The vertical singlet–triplet gap of hydrogen selenide, by partitioning

Hydrogen selenide, H₂Se, lies in the yz plane, with z pointing from Se along the bisector of its two equal bonds. It has Se–H = 1.48 Å and ∠HSeH = 91°. Ĥ is the Coulomb Hamiltonian of 8 electrons (28 more are frozen) in 6 orbitals: 8a₁² 4b₂² 9a₁² 4b₁² of Hartree–Fock (RHF) in cc-pVDZ, and the 2 virtual combinations closest to the STO-3G space. Its rounded integrals define a finite-basis problem, not the continuum one. Energies are in mEh, with totals counted from E(RHF) = −2400.971 Eh. The Fock levels are 8a₁ −925 (77% on Se), 4b₂ −547 (53% on H), 9a₁ −474 (76% on Se), 4b₁ −356 (100% on Se), 5b₂ 288 (52% on Se) and 10a₁ 380 (54% on H). Percentages are uncertified weights of orbitals on sets of like atoms and, below, of vectors in excitations i → a of the RHF determinant (only the largest are listed). The active orbitals are then relaxed to minimize the mean energy of the two states below (CASSCF), and keep their names.

Bound G = E(triplet) − E(singlet) between the lowest states of each spin in these orbitals (labels in C₂v), from growing sets of perturbatively selected configurations. Bounds are rounded outwards. Widths are taken from the printed bounds; other table entries, intermediate steps and diagnostics use unrounded values.

As an exception, the bounds on G come from the printed bounds on the two energies. The Ritz bound U is rounded up.

Each set starts from the heaviest configuration in its spin's lowest state, as found by an untimed diagonalization. The kept configurations give a Ritz bound U, with residual r. Replacing Ĥ's block among the others by anything smaller gives a lower bound, as a small Schur complement. Two choices are a flat floor q, and a scaled diagonal U + κ(D − U), with D each configuration's mean energy. The best q and κ are found from that whole block, and proved by Cholesky factorizations. For small r, the scaled bound is usually about U − e₂/κ, where e₂ = Σr²/(D − U) is the second-order correction.

The singlet (37 ¹A₁ states) starts from RHF's occupations. Its largest second-order terms are 7.93 (4b₂ 9a₁ → 5b₂ 10a₁), 5.16 (9a₁² → 5b₂²) and 4.86 (4b₂² → 5b₂²). With a residual norm of 183.14 and q = 405, the flat bound is 202.99 − √(202.01² + 183.14²) ≈ −69.7.
kept | ms | U | ‖r‖ | q | flat bound | e₂ | κ | scaled bound | state that limits κ
1 | 6 | 1.0 | 183 | 405 | −69.7 | 30.7 | 0.63 | −44.6 | 33% 4b₂ → 5b₂
3 | 5 | −7.0 | 165 | 413 | −64.9 | 24.6 | 0.67 | −42.3 | 40% 4b₂ → 5b₂
4 | 5 | −12.9 | 146 | 420 | −58.7 | 17.2 | 0.68 | −37.9 | 35% 4b₁² → 5b₂²
7 | 5 | −23.6 | 96.6 | 437 | −43.6 | 6.09 | 0.68 | −32.7 | 38% 4b₁² → 5b₂²
11 | 5 | −28.0 | 49.8 | 440 | −33.5 | 1.85 | 0.69 | −30.8 | 39% 4b₁² → 5b₂²
17 | 5 | −29.61 | 21.1 | 470 | −30.55 | 0.238 | 0.76 | −29.94 | 22% 9a₁ 4b₁² → 5b₂² 10a₁
With 11 kept, the scaled bound is 0.94 under the uncertified −29.856, and the flat one 3.6. Plain U − e₂ is no bound: with 7 kept it gives −29.69, above that −29.856.

The triplet (26 ³A₂ states) starts from 4b₁ → 5b₂. Its largest second-order terms are 4.29 (4b₂ 9a₁ 4b₁ → 5b₂² 10a₁), 4.13 (4b₂² 4b₁ → 5b₂ 10a₁²) and 3.59 (9a₁ 4b₁ → 5b₂ 10a₁). With a residual norm of 161.26 and q = 537, the flat bound is 360.49 − √(176.51² + 161.26²) > 121.3.
kept | ms | U | ‖r‖ | q | flat bound | e₂ | κ | scaled bound | state that limits κ
1 | 5 | 184.0 | 161 | 537 | 121.3 | 25.0 | 0.63 | 146.6 | 38% 4b₂ 4b₁ → 5b₂²
4 | 5 | 180.6 | 155 | 565 | 125.4 | 21.6 | 0.71 | 151.1 | 51% 4b₂ 4b₁ → 5b₂²
5 | 4 | 176.8 | 147 | 572 | 127.9 | 18.1 | 0.73 | 152.4 | 40% 4b₂ 4b₁ → 5b₂²
8 | 5 | 172.6 | 136 | 576 | 130.7 | 14.7 | 0.75 | 153.2 | 55% 4b₂ 4b₁ → 5b₂²
9 | 5 | 167.6 | 107 | 580 | 140.7 | 9.18 | 0.77 | 155.6 | 58% 4b₂ 4b₁ → 5b₂²
12 | 5 | 163.7 | 85.4 | 587 | 146.1 | 5.07 | 0.79 | 157.1 | 47% 4b₂ 4b₁ → 5b₂²
With 9 kept, the scaled bound is 2.5 under the uncertified 158.073, and the flat one 17. Plain U − e₂ is no bound: with 1 kept it gives 159.0, above that 158.073.

Factorizations show that no other symmetry of either spin in this space falls below its bound. Row by row, with the better lower bound, G lies in [145.6, 228.6], [158.1, 222.9], [165.3, 214.7], [176.8, 205.3], [183.6, 198.4] and [186.71, 193.64]. The last is [5.08, 5.27] eV, with a width of 3.7% of the uncertified |G| = 187.9 mEh. In this space the singlet is lower, as row 1 is the first to show.

Varying ∠HSeH, with new orbitals and about 45% kept:
∠HSeH | singlet | energy | triplet | energy | G
91° | ¹A₁, 97% RHF's occupations | [−29.94, −29.61] | ³A₂, 97% 4b₁ → 5b₂ | [157.1, 163.7] | [186.71, 193.64]
110° | ¹A₁, 97% RHF's occupations | [−18.42, −18.07] | ³B₁, 96% 4b₁ → 10a₁ | [161.9, 165.0] | [179.97, 183.42]
130° | ¹A₁, 97% RHF's occupations | [6.28, 6.89] | ³B₁, 96% 4b₁ → 10a₁ | [137.9, 141.4] | [131.01, 135.12]
150° | ¹A₁, 95% RHF's occupations | [46.31, 46.98] | ³B₁, 96% 4b₁ → 10a₁ | [125.7, 130.2] | [78.72, 83.89]
170° | ¹A₁, 93% RHF's occupations | [92.80, 93.32] | ³B₁, 96% 4b₁ → 10a₁ | [126.5, 129.0] | [33.18, 36.20]

So G falls at each step from 91° to 170°.